Do the charges −1, −1.1 and 1.1 bind at masses 1, 2/3 and 1?

In the 3D continuum (ħ = 1), three particles with masses 1, 2/3 and 1 and charges −1, −1.1 and 1.1 have
H = p₁²/2 + 3p₂²/4 + p₃²/2 + 1.1/r₁₂ − 1.1/r₁₃ − 1.21/r₂₃.
E is the bottom of the spectrum at zero total momentum, with no exchange symmetry imposed.

Final and intermediate bounds are rounded outwards (lower ones down, upper ones up), with their coefficients rounded in the safe direction. Percentages come from the printed numbers.

1. The threshold. The atom 13 has reduced mass 1/2 and energy −0.3025 and the atom 23 has reduced mass 0.4 and energy −0.29282, so binding means E < −0.3025. Far away, particle 2 feels −0.11/r, which guarantees some binding but not how much.

2. One exponential. Any state's mean energy bounds E from above. Put r₁₂ = x + y, r₁₃ = x + z, r₂₃ = y + z, with volume r₁₂r₁₃r₂₃ dx dy dz. For the weight exp(−αx − βy − γz), let Π = αβγ. In units of 1/Π³, the overlap (the integral of 1) is 2(α + β + γ)(αβ + αγ + βγ) − 4Π, and the integral of 1/r₁₂ is 2α²β² + (α + β + γ)Π. By parts, ψ = e^(−F) has ⟨p²⟩ = ⟨∇²F⟩/2. Between two exponentials with exponents a, b and a′, b′ at a particle, its p² gives (a + b)(a′ + b′) − (ab′ + a′b)(1 − cos θ), with θ the angle there, and the integral of 1 − cos θ₁ is 4α²(β + γ). Take ψ = exp(−5r₁₃/2 − r₂₃/2).
ψ² has (α, β, γ) = (5, 1, 6), Π = 30 and overlap 2·12·41 − 4·30 = 864. 1/r₁₂ gives 2·5² + 360 = 410, 1/r₁₃ gives 2·30² + 360 = 2160 and 1/r₂₃ gives 2·6² + 360 = 432.
Then p₁² gives (5/2)·2160 = 5400, p₂² gives (1/2)·432 = 216 and p₃² gives (5/2)·2160 + (1/2)·432 = 5616. The kinetic energy is (1/2)·5400 + (3/4)·216 + (1/2)·5616 = 5670 and the net attraction is −1.1·410 + 1.1·2160 + 1.21·432 = 2447.72.
Multiplying the exponents by λ gives ⟨H⟩ ≤ 6.5625λ² − 2.83300λ. At λ ≈ 0.2158, E ≤ −2.83300²/(4·6.5625) ≤ −0.30574. That is 1.1% below −0.3025.

3. Two exponentials. Take ψ = φ + 0.9χ, with φ = exp(−8r₁₃ − 2r₂₃) and χ = exp(r₁₂ − 4r₁₃ − 8r₂₃).
φ² has (α, β, γ) = (16, 4, 20), Π = 1280 and overlap 2·40·464 − 4·1280 = 32000. 1/r₁₂ gives 2·64² + 51200 = 59392, 1/r₁₃ gives 2·320² + 51200 = 256000 and 1/r₂₃ gives 2·80² + 51200 = 64000.
Then p₁² gives 8·256000 = 2048000, p₂² gives 2·64000 = 128000 and p₃² gives 8·256000 + 2·64000 = 2176000. The kinetic energy is (1/2)·2048000 + (3/4)·128000 + (1/2)·2176000 = 2208000 and the net attraction is −1.1·59392 + 1.1·256000 + 1.21·64000 = 293708.8.
φχ has (α, β, γ) = (11, 9, 22), Π = 2178 and overlap 2·42·539 − 4·2178 = 36564. 1/r₁₂ gives 2·99² + 91476 = 111078, 1/r₁₃ gives 2·242² + 91476 = 208604 and 1/r₂₃ gives 2·198² + 91476 = 169884. The three 1 − cos θ give 15004, 10692 and 38720.
Then p₁² gives 24·36564 + 8·15004 = 997568, p₂² gives 14·36564 + 2·10692 = 533280 and p₃² gives 120·36564 − 72·38720 = 1599840. The kinetic energy is (1/2)·997568 + (3/4)·533280 + (1/2)·1599840 = 1698664 and the net attraction is −1.1·111078 + 1.1·208604 + 1.21·169884 = 312838.24.
χ² has (α, β, γ) = (6, 14, 24), Π = 2016 and overlap 2·44·564 − 4·2016 = 41568. 1/r₁₂ gives 2·84² + 88704 = 102816, 1/r₁₃ gives 2·144² + 88704 = 130176 and 1/r₂₃ gives 2·336² + 88704 = 314496.
Then p₁² gives −102816 + 4·130176 = 417888, p₂² gives −102816 + 8·314496 = 2413152 and p₃² gives 4·130176 + 8·314496 = 3036672. The kinetic energy is (1/2)·417888 + (3/4)·2413152 + (1/2)·3036672 = 3537144 and the net attraction is −1.1·102816 + 1.1·130176 + 1.21·314496 = 410636.16.
Relative to φ², the other two have the weights 1.8·(640/1089)³ ≈ 0.3653666 and 0.81·(40/63)³ ≈ 0.2073210. The sums are about 53977.2 for the norm, 3561960 for the kinetic energy and 493143 for the attraction.
Multiplying the exponents by λ gives ⟨H⟩ ≤ 65.9901λ² − 9.13613λ. At λ ≈ 0.06922, E ≤ −9.13613²/(4·65.9901) ≤ −0.31621.

Result: E ≤ −0.31621. The system is bound by at least 0.31621 − 0.3025 = 0.01371, or about 4.5% of the atom's binding energy. A large basis gives −0.32206 (uncertified), so the proof finds about 70% of the binding.
Step 3's state has ⟨1/r₁₂⟩ ≤ 0.156, ⟨1/r₁₃⟩ ≈ 0.461 and ⟨1/r₂₃⟩ ≈ 0.245. So it stays below −0.3025 while the coefficient of 1/r₁₂ is under 1.1 + 0.01371/0.156 ≥ 1.187.

Second case. Three particles with masses 1, 2/3 and 1 and charges −1, −0.95 and 1.2 have
H = p₁²/2 + 3p₂²/4 + p₃²/2 + 0.95/r₁₂ − 1.2/r₁₃ − 1.14/r₂₃.

1. The threshold. The atom 13 has reduced mass 1/2 and energy −0.36 and the atom 23 has reduced mass 0.4 and energy −0.25992, so binding means E < −0.36. Far away, particle 2 feels −0.19/r, which guarantees some binding but not how much.

2. One exponential. Take ψ = exp(−2r₁₃ − r₂₃/2).
ψ² has (α, β, γ) = (4, 1, 5), Π = 20 and overlap 2·10·29 − 4·20 = 500. 1/r₁₂ gives 2·4² + 200 = 232, 1/r₁₃ gives 2·20² + 200 = 1000 and 1/r₂₃ gives 2·5² + 200 = 250.
Then p₁² gives 2·1000 = 2000, p₂² gives (1/2)·250 = 125 and p₃² gives 2·1000 + (1/2)·250 = 2125. The kinetic energy is (1/2)·2000 + (3/4)·125 + (1/2)·2125 = 8625/4 and the net attraction is −0.95·232 + 1.2·1000 + 1.14·250 = 1264.6.
Multiplying the exponents by λ gives ⟨H⟩ ≤ 4.3125λ² − 2.5292λ. At λ ≈ 0.2932, E ≤ −2.5292²/(4·4.3125) ≤ −0.37083. That is 3.0% below −0.36.

3. Two exponentials. Take ψ = φ + 2χ/3, with φ = exp(r₁₂ − 7r₁₃ − 8r₂₃) and χ = exp(−r₁₂ − 10r₁₃ − r₂₃).
φ² has (α, β, γ) = (12, 14, 30), Π = 5040 and overlap 2·56·948 − 4·5040 = 86016. 1/r₁₂ gives 2·168² + 282240 = 338688, 1/r₁₃ gives 2·360² + 282240 = 541440 and 1/r₂₃ gives 2·420² + 282240 = 635040.
Then p₁² gives −338688 + 7·541440 = 3451392, p₂² gives −338688 + 8·635040 = 4741632 and p₃² gives 7·541440 + 8·635040 = 8870400. The kinetic energy is (1/2)·3451392 + (3/4)·4741632 + (1/2)·8870400 = 9717120 and the net attraction is −0.95·338688 + 1.2·541440 + 1.14·635040 = 1051920.
φχ has (α, β, γ) = (17, 9, 26), Π = 3978 and overlap 2·52·829 − 4·3978 = 70304. 1/r₁₂ gives 2·153² + 206856 = 253674, 1/r₁₃ gives 2·442² + 206856 = 597584 and 1/r₂₃ gives 2·234² + 206856 = 316368. The three 1 − cos θ give 40460, 13932 and 70304.
Then p₁² gives 66·70304 + 3·40460 = 4761444, p₂² gives 14·70304 − 7·13932 = 886732 and p₃² gives 165·70304 − 87·70304 = 5483712. The kinetic energy is (1/2)·4761444 + (3/4)·886732 + (1/2)·5483712 = 5787627 and the net attraction is −0.95·253674 + 1.2·597584 + 1.14·316368 = 836770.02.
χ² has (α, β, γ) = (22, 4, 22), Π = 1936 and overlap 2·48·660 − 4·1936 = 55616. 1/r₁₂ gives 2·88² + 92928 = 108416, 1/r₁₃ gives 2·484² + 92928 = 561440 and 1/r₂₃ gives 2·88² + 92928 = 108416.
Then p₁² gives 108416 + 10·561440 = 5722816, p₂² gives 108416 + 108416 = 216832 and p₃² gives 10·561440 + 108416 = 5722816. The kinetic energy is (1/2)·5722816 + (3/4)·216832 + (1/2)·5722816 = 5885440 and the net attraction is −0.95·108416 + 1.2·561440 + 1.14·108416 = 694327.04.
Relative to φ², the other two have the weights (4/3)·(280/221)³ ≈ 2.711665 and (4/9)·(315/121)³ ≈ 7.841390. The sums are about 712764 for the norm, 71561300 for the kinetic energy and 8765450 for the attraction.
Multiplying the exponents by λ gives ⟨H⟩ ≤ 100.400λ² − 12.2978λ. At λ ≈ 0.06124, E ≤ −12.2978²/(4·100.400) ≤ −0.37658.

Result: E ≤ −0.37658. The system is bound by at least 0.37658 − 0.36 = 0.01658, or about 4.6% of the atom's binding energy. A large basis gives −0.38060 (uncertified), so the proof finds about 80% of the binding.
Step 3's state has ⟨1/r₁₂⟩ ≤ 0.162, ⟨1/r₁₃⟩ ≈ 0.564 and ⟨1/r₂₃⟩ ≈ 0.201. So it stays below −0.36 while the coefficient of 1/r₁₂ is under 0.95 + 0.01658/0.162 ≥ 1.05.